Quantum free energy of a crystal with the L1₂ structure at T = 1/8

An infinite crystal has lattice vectors (2, 0, 0), (0, 2, 0) and (0, 0, 2), with A of mass 1 at (0, 0, 0) and B of mass 2 at (0, 1, 1), (1, 0, 1), (1, 1, 0). Each pair along a unit vector n has energy ½κ(n·(u − u′))² in its displacements, with κ = 1 at distance √2. With ħ and Boltzmann's constant 1, bound W, the excess of the quantum over the classical free energy per mode.

Bounds are rounded outwards (lower ones down, upper ones up), and the gaps between them come from the printed numbers.

W is the mean of g = T ln(sinh y/y), y = 4√x, over the eigenvalues x = ω² of D, the matrix of force constants with each row divided by the mass of its site. As a sum of T ln(1 + x/ν²) over Matsubara frequencies ν, g(x) has derivatives of alternating sign. Since (a − b)² ≤ 2a² + 2b² for each spring, x is at most twice the highest ω² of one atom with the rest clamped, so x ≤ 8.

Site A has twelve springs to mass 2, so its own block of D has eigenvalues 4, 4, 4 and it adds to tr D² 3×4² + 12×1/2 = 54.
Each of the three sites B has eight springs to mass 2 and four springs to mass 1, so its own block of D has eigenvalues 2, 2, 2 and it adds to tr D² 3×2² + 8×1/4 + 4×1/2 = 16.

For k = 0, 1, …, the moments mₖ = ⟨xᵏ⟩ begin 1, 5/2, 17/2, 551/16, 153, 5705/8, 3494103/1024, 16982677/1024. The means of (8 − x)xᵏ begin 11/2, 23/2, 537/16, 245/2, 4087/8, 2347817/1024.

A Gauss, Radau or Lobatto rule replaces the spectrum by a few weighted nodes with the same moments up to order K, fixing none, one or both ends of x's range as nodes. The others are the roots of a polynomial that is orthogonal under the weight which vanishes at those ends. The rule integrates a Hermite interpolant of g, whose remainder has one sign, so rules with a node at 0 give lower bounds and the others upper bounds.
K = 1: Lobatto gives (11/16) g(0) + (5/16) g(8), so W ≥ 0.320.
   Gauss gives g(5/2), so W ≤ 0.474.
K = 2: Radau gives (9/34) g(0) + (25/34) g(17/5), so W ≥ 0.430.
   Radau gives (121/130) g(23/11) + (9/130) g(8) ≈ 0.38810 + 0.07091, so W ≤ 0.460.
K = 3: Lobatto gives 0.19495 g(0) + 0.77544 g(537/184) + 0.029612 g(8) ≈ 0 + 0.409 + 0.030, so W ≥ 0.439.
   Gauss, from the roots of 72x² − 422x + 443, gives 0.6379 g(1.370) + 0.3621 g(4.491) ≈ 0.195 + 0.256, so W ≤ 0.451.
K = 4: Radau, from the roots of 3544x² − 22984x + 29327, gives 0.06789 g(0) + 0.640627 g(1.74608) + 0.2915 g(4.739) ≈ 0 + 0.23442 + 0.21317, so W ≥ 0.4475.
   Radau, from the roots of 13400x² − 73672x + 72271, gives 0.59214 g(1.2781) + 0.4020 g(4.220) + 0.005847 g(8) ≈ 0.17171 + 0.27224 + 0.00599, so W ≤ 0.4500.
K = 5: Lobatto, from the roots of 72271x² − 451496x + 547838, gives 0.05624 g(0) + 0.6256 g(1.648) + 0.3165 g(4.599) + 0.001658 g(8) ≈ 0 + 0.2194 + 0.2269 + 0.0017, so W ≥ 0.4480.
   Gauss, from the roots of 31856x³ − 260456x² + 579288x − 331385, gives 0.3305 g(0.8883) + 0.42792 g(2.3922) + 0.2416 g(4.896) ≈ 0.0723 + 0.1964 + 0.1805, so W ≤ 0.4492.
K = 6: Radau, from the roots of 21208640x³ − 193984616x² + 519150456x − 390942233, gives 0.029576720 g(0) + 0.4708248 g(1.278239) + 0.28254034 g(2.906218) + 0.21705815 g(4.962034) ≈ 0 + 0.136543 + 0.148552 + 0.163605, so W ≥ 0.44870.
   Radau, from the roots of 84138816x³ − 661982216x² + 1387411672x − 735356557, gives 0.2837 g(0.8124) + 0.45767 g(2.2289) + 0.25830 g(4.8264) + 0.0003480 g(8) ≈ 0.05777 + 0.19975 + 0.19118 + 0.00036, so W ≤ 0.44906.

Gaps are relative to the last row's midpoint, W ≈ 0.449, and some odd K are skipped.
K | W ≥ | W ≤ | gap/W
6 | 0.44870 | 0.44906 | 0.080%
7 | 0.44877 | 0.44895 | 0.040%
8 | 0.448862 | 0.448930 | 0.015%
10 | 0.448891 | 0.448906 | 0.0033%
12 | 0.4488969 | 0.4489000 | 0.00069%
These rules and 12 exact moments took 2 s. The Wigner–Kirkwood series begins 5/6 − 68/45 + 17632/2835 − 17408/525 ≈ −27.62, with growing terms. At K = 8, knowing only x ≤ 16 gives W ≤ 0.448938, and having no ceiling W ≤ 0.448945, which multiply the gap by 1.1 and 1.2.

The derivatives of √x alternate too, so the K = 12 rules put the zero-point energy per mode at 0.75237 ≤ ⟨ω⟩/2 ≤ 0.75295.